A sum of squares for three coupled anharmonic coordinates

(a) A particle in three dimensions has H = −∇² + V with V = x⁴ + x²y² + y⁴/4 + y²z²/2 + z⁴/2 (ħ²/2m = 1). E₀ is its lowest energy. Enclose E₀ between a sum of squares and a Gaussian.
(b) As in (a), with V = x⁴ + x²y² + y⁴/4 + y²z²/2 + z⁴.
(c) As in (a), with V = x⁴ + x²y² + y⁴/4 + y²z²/2 + 4z⁴.

Bounds are rounded outwards (lower ones down, upper ones up). Gaps and percentages come from the rounded numbers as printed.

(a) For any real vector field W, H = ΣAᵢ†Aᵢ + U with Aᵢ = ∂ᵢ + Wᵢ and U = V + div W − |W|². So E₀ ≥ min U.

W = (x, y, z) has div W = 3 and |W|² = x² + y² + z², so
  U = x⁴ + x²y² + y⁴/4 + y²z²/2 + z⁴/2 − x² − y² − z² + 3
    = (x² + y²/4 − 1/2)² + (3/16)(y² + 4z²/3 − 2)² + z⁴/6 + x²y²/2 + 2
and E₀ ≥ 2.

W = (6x/5, y, z) has div W = 16/5 and |W|² = 36x²/25 + y² + z², so
  U = x⁴ + x²y² + y⁴/4 + y²z²/2 + z⁴/2 − 36x²/25 − y² − z² + 16/5
    = (x² + y²/3 − 18/25)² + (5/36)(y² + 9z²/5 − 234/125)² + (1/20)(z² − 16/25)² + x²y²/3 + 1359/625
and E₀ ≥ 1359/625 > 2.17.

Upper bound. Let ψ² be Gaussian with variances (α, β, δ) and mean 0, so that its kinetic energy is 1/(4α) + 1/(4β) + 1/(4δ). Here ⟨V⟩ = 3α² + αβ + 3β²/4 + βδ/2 + 3δ²/2. With α = 3/8, β = 1/2 and δ = 3/8, E₀ ≤ (2/3 + 1/2 + 2/3) + (27/64 + 3/16 + 3/16 + 3/32 + 27/128) = 1127/384 < 2.94.

So 2.17 ≤ E₀ ≤ 2.94, a gap of 27% of the zero-point energy. Numerically (uncertified) E₀ ≈ 2.851. On the same scale the lower bounds 2.00 and 2.17 miss it by 30% and 24%, and the upper by 3.1%.

(b) W = (x, y, z) has div W = 3 and |W|² = x² + y² + z², so
  U = x⁴ + x²y² + y⁴/4 + y²z²/2 + z⁴ − x² − y² − z² + 3
    = (x² + y²/4 − z²/4 − 1/2)² + (3/16)(y² + 5z²/3 − 2)² + 5z⁴/12 + x²y²/2 + x²z²/2 + 2
and E₀ ≥ 2.

W = (5x/4, y, 5z/4) has div W = 7/2 and |W|² = 25x²/16 + y² + 25z²/16, so
  U = x⁴ + x²y² + y⁴/4 + y²z²/2 + z⁴ − 25x²/16 − y² − 25z²/16 + 7/2
    = (x² + 3y²/8 − 25/32)² + (7/64)(y² + 16z²/7 − 53/28)² + (3/7)(z² − 23/32)² + x²y²/4 + 2331/1024
and E₀ ≥ 2331/1024 > 2.276.

Upper bound. Here ⟨V⟩ = 3α² + αβ + 3β²/4 + βδ/2 + 3δ². With α = 1/3, β = 1/2 and δ = 1/3, E₀ ≤ (3/4 + 1/2 + 3/4) + (1/3 + 1/6 + 3/16 + 1/12 + 1/3) = 149/48 < 3.105.

So 2.276 ≤ E₀ ≤ 3.105, a gap of 27% of the zero-point energy. Numerically (uncertified) E₀ ≈ 3.0506. On the same scale the lower bounds 2.000 and 2.276 miss it by 34% and 25%, and the upper by 1.8%.

(c) W = (x, y, z) has div W = 3 and |W|² = x² + y² + z², so
  U = x⁴ + x²y² + y⁴/4 + y²z²/2 + 4z⁴ − x² − y² − z² + 3
    = (x² + y²/4 − z²/2 − 1/2)² + (3/16)(y² + 2z² − 2)² + 3z⁴ + x²y²/2 + x²z² + 2
and E₀ ≥ 2.

W = (4x/3, y, 5z/3) has div W = 4 and |W|² = 16x²/9 + y² + 25z²/9, so
  U = x⁴ + x²y² + y⁴/4 + y²z²/2 + 4z⁴ − 16x²/9 − y² − 25z²/9 + 4
    = (x² + 5y²/12 − 8/9)² + (11/144)(y² + 24z²/11 − 56/33)² + (40/11)(z² − 73/240)² + x²y²/6 + y²z²/6 + 3821/1440
and E₀ ≥ 3821/1440 > 2.65.

Upper bound. Here ⟨V⟩ = 3α² + αβ + 3β²/4 + βδ/2 + 12δ². With α = 1/3, β = 1/2 and δ = 1/4, E₀ ≤ (3/4 + 1/2 + 1) + (1/3 + 1/6 + 3/16 + 1/16 + 3/4) = 15/4 = 3.75.

So 2.65 ≤ E₀ ≤ 3.75, a gap of 30% of the zero-point energy. Numerically (uncertified) E₀ ≈ 3.644. On the same scale the lower bounds 2.00 and 2.65 miss it by 45% and 27%, and the upper by 2.9%.